A quantum dot of 17 unit cubes in three layers

Layer 1:
· · A · ·
· B C · ·
D E · · ·

Layer 2:
· · · · ·
· F G H ·
· I · J ·

Layer 3:
· · · · ·
· K L M N
· O P Q ·

Layers are stacked along z, with x to the right and y up the page. Bound the lowest eigenvalue λ of the continuum −∇² in the union of A to Q, with ψ = 0 on its surface. Where is the coarse lower bound's slack?

Bounds are rounded outwards (lower ones down, upper ones up). Gaps come from the printed bounds.

Enlarging the dot lowers λ, so the enclosing 5×3×3 box gives λ ≥ π²(1/25 + 1/9 + 1/9) ≥ 2.588. The ball of the same volume 17, with a radius just under 1.5951, lies lower too (Faber–Krahn), so λ ≥ π²/1.5951² ≥ 3.879. Along a wall-to-wall chord of length ℓ, the kinetic energy is at least π²/ℓ² per unit probability. Summed over the axis-parallel chords through a point, 1/ℓ² is 1/16 + 1/9 + 1/4 = 61/144 in K and L; 1/9 + 1/9 + 1/4 = 17/36 in F and O; 1/16 + 1/4 + 1/4 = 9/16 in M; 1/9 + 1/4 + 1/4 = 11/18 in B, C, E, H and Q; 1/9 + 1/9 + 1 = 11/9 in G; 1/9 + 1/4 + 1 = 49/36 in I and P; and no less in A, D, J and N. So λ ≥ 61π²/144 ≥ 4.180.

A plane section, which costs at least its own lowest level (certified separately), can replace two of the chords. Each cube then pays for its section and for the chord normal to it.

normal | sections and their lower bounds | a cheapest cube | λ ≥
x | BEFIKO 3.56; HJMQ 4.93; ACGLP 8.98; D, N 19.73 | K: 3.56 + π²/16 | 4.17
y | BCFGHKLMN 2.69; DEIJOPQ 8.78; A 19.73 | B: 2.69 + π²/4 | 5.15
z | KLMNOPQ 3.49; ABCDE 8.12; FGHIJ 8.98 | K: 3.49 + π²/9 | 4.58

The inscribed 2×1×3 box BCFGKL gives λ ≤ 49π²/36 ≤ 13.44. A better trial state mixes the normalized ground states of four boxes, each extended by zero: u₁ on BCFGKL (2×1×3, level 13.44), u₂ on BEFIKO (1×2×3, level 13.44), u₃ on FGHKLM (3×1×2, level 13.44) and u₄ on KLMOPQ (3×2×1, level 13.44). Where they overlap, (∫uᵢuⱼ, ∫∇uᵢ·∇uⱼ) is (0.360, 2.18) for u₁u₂ and u₃u₄; (0.656, 7.92) for u₁u₃; (0.174, 0.812) for u₁u₄ and u₂u₃; (0.128, 0.598) for u₂u₄. These are rounded to the safe side, and ψ = 7u₁ + 10u₂ + 7u₃ + 10u₄ has ∫ψ² ≥ 537.408 and ∫|∇ψ|² ≤ 5738.64, so λ ≤ 10.68.

Hersch's method gives each shared face its own number p, and adds p∫ψ² over that face to the energy on one side and −p∫ψ² on the other, which changes nothing in total. Each cube then separates into intervals with these Robin coefficients at their ends (∞ at walls), and λ is at least the lowest cube's level. The table gives each interval's two coefficients and its ground state, with rounded constants and coordinates measured within the cube, and adds up the exact levels, each rounded down.

cube | x ends: ground state | y | z | level ≥
A | (∞, ∞): sin(πx) | (−3.3, ∞): sinh(3.29(1−y)) | (∞, ∞): sin(πz) | 9.86 − 10.83 + 9.86 = 8.89
B | (∞, 0.5): sin(1.84x) | (0.9, ∞): sin(1.99(1−y)) | (∞, −0.6): sin(1.05z) | 3.37 + 3.97 + 1.10 = 8.44
C | (−0.5, ∞): sin(1.17(1−x)) | (∞, 3.3): sin(2.49y) | (∞, −0.7): sin(0.921z) | 1.35 + 6.22 + 0.84 = 8.41
D | (∞, −3.3): sinh(3.29x) | (∞, ∞): sin(πy) | (∞, ∞): sin(πz) | −10.83 + 9.86 + 9.86 = 8.89
E | (3.3, ∞): sin(2.49(1−x)) | (∞, −0.9): sin(0.542y) | (∞, −0.2): sin(1.43z) | 6.22 + 0.29 + 2.05 = 8.56
F | (∞, 0.7): sin(1.92x) | (1.2, ∞): sin(2.09(1−y)) | (0.6, −0.2): cos(0.497z − 0.88) | 3.68 + 4.37 + 0.24 = 8.29
G | (−0.7, −0.2): cosh(1.03(1−x) − 0.20) | (∞, ∞): sin(πy) | (0.7, −0.7): exp(0.7z) | −1.06 + 9.86 − 0.49 = 8.31
H | (0.2, ∞): sin(1.69(1−x)) | (1.3, ∞): sin(2.12(1−y)) | (∞, −0.6): sin(1.05z) | 2.85 + 4.49 + 1.10 = 8.44
I | (∞, ∞): sin(πx) | (∞, −1.2): sinh(0.790y) | (0.2, −0.7): cosh(0.872z + 0.23) | 9.86 − 0.63 − 0.77 = 8.46
J | (∞, ∞): sin(πx) | (∞, −1.3): sinh(0.978y) | (∞, −1.1): sinh(0.553z) | 9.86 − 0.96 − 0.31 = 8.59
K | (∞, −0.2): sin(1.43x) | (0.6, ∞): sin(1.88(1−y)) | (0.2, ∞): sin(1.69(1−z)) | 2.05 + 3.53 + 2.85 = 8.43
L | (0.2, 0.2): cos(0.622x − 0.31) | (1.1, ∞): sin(2.06(1−y)) | (0.7, ∞): sin(1.92(1−z)) | 0.38 + 4.24 + 3.68 = 8.30
M | (−0.2, 3.3): sin(1.07(1−x) + 0.31) | (0.7, ∞): sin(1.92(1−y)) | (0.6, ∞): sin(1.88(1−z)) | 1.14 + 3.68 + 3.53 = 8.35
N | (−3.3, ∞): sinh(3.29(1−x)) | (∞, ∞): sin(πy) | (∞, ∞): sin(πz) | −10.83 + 9.86 + 9.86 = 8.89
O | (∞, 0.6): sin(1.88x) | (∞, −0.6): sin(1.05y) | (0.7, ∞): sin(1.92(1−z)) | 3.53 + 1.10 + 3.68 = 8.31
P | (−0.6, −0.5): cosh(1.10(1−x) − 0.49) | (∞, −1.1): sinh(0.553y) | (∞, ∞): sin(πz) | −1.22 − 0.31 + 9.86 = 8.33
Q | (0.5, ∞): sin(1.84(1−x)) | (∞, −0.7): sin(0.921y) | (1.1, ∞): sin(2.06(1−z)) | 3.37 + 0.84 + 4.24 = 8.45

Hence λ ≥ 8.29, set by F, which beats the planes' 5.15. Subdividing tightens this. Each row below uses the optimal p on its grid for the lower bound, and Rayleigh–Ritz with piecewise triquadratic functions for the upper one. Graded parts grow as 1:3:5 from both ends.

parts per side | numbers p | functions | lower | upper | gap/upper | time
1 | 24 | 49 | 8.38 | 9.67 | 13% | 20 ms
2 equal | 300 | 699 | 8.66 | 9.43 | 8.2% | 80 ms
4 equal | 2832 | 7063 | 8.97 | 9.35 | 4.1% | 0.9 s
4 graded | 2832 | 7063 | 9.07 | 9.32 | 2.7% | 0.9 s
6 graded | 10044 | 25619 | 9.17 | 9.31 | 1.5% | 6.8 s

With undivided cubes, the best p makes all 17 levels equal, and their Lagrange multipliers act as probabilities. On the best trial state the 17 inequalities have a total slack of 9.31 − 8.38 ≈ 0.93. The shares, uncertified, are:

cube | multiplier | trial probability | slack
L | 18.0% | 20.4% | 22.8%
F | 12.9% | 12.5% | 15.2%
K | 8.6% | 11.6% | 5.0%
G | 13.5% | 11.5% | 8.9%
M | 9.2% | 10.9% | 6.2%
P | 7.3% | 6.7% | 5.6%
O | 5.6% | 5.9% | 8.1%
H | 5.8% | 5.7% | 7.8%
Q | 5.1% | 5.1% | 6.2%
I | 4.9% | 3.8% | 3.5%
B | 3.1% | 2.2% | 3.2%
J | 2.0% | 1.6% | 2.1%
C | 2.1% | 1.2% | 2.7%
E | 1.4% | 0.7% | 1.8%
N | 0.2% | 0.1% | 0.6%
the other two together | 0.3% | 0.1% | 0.3%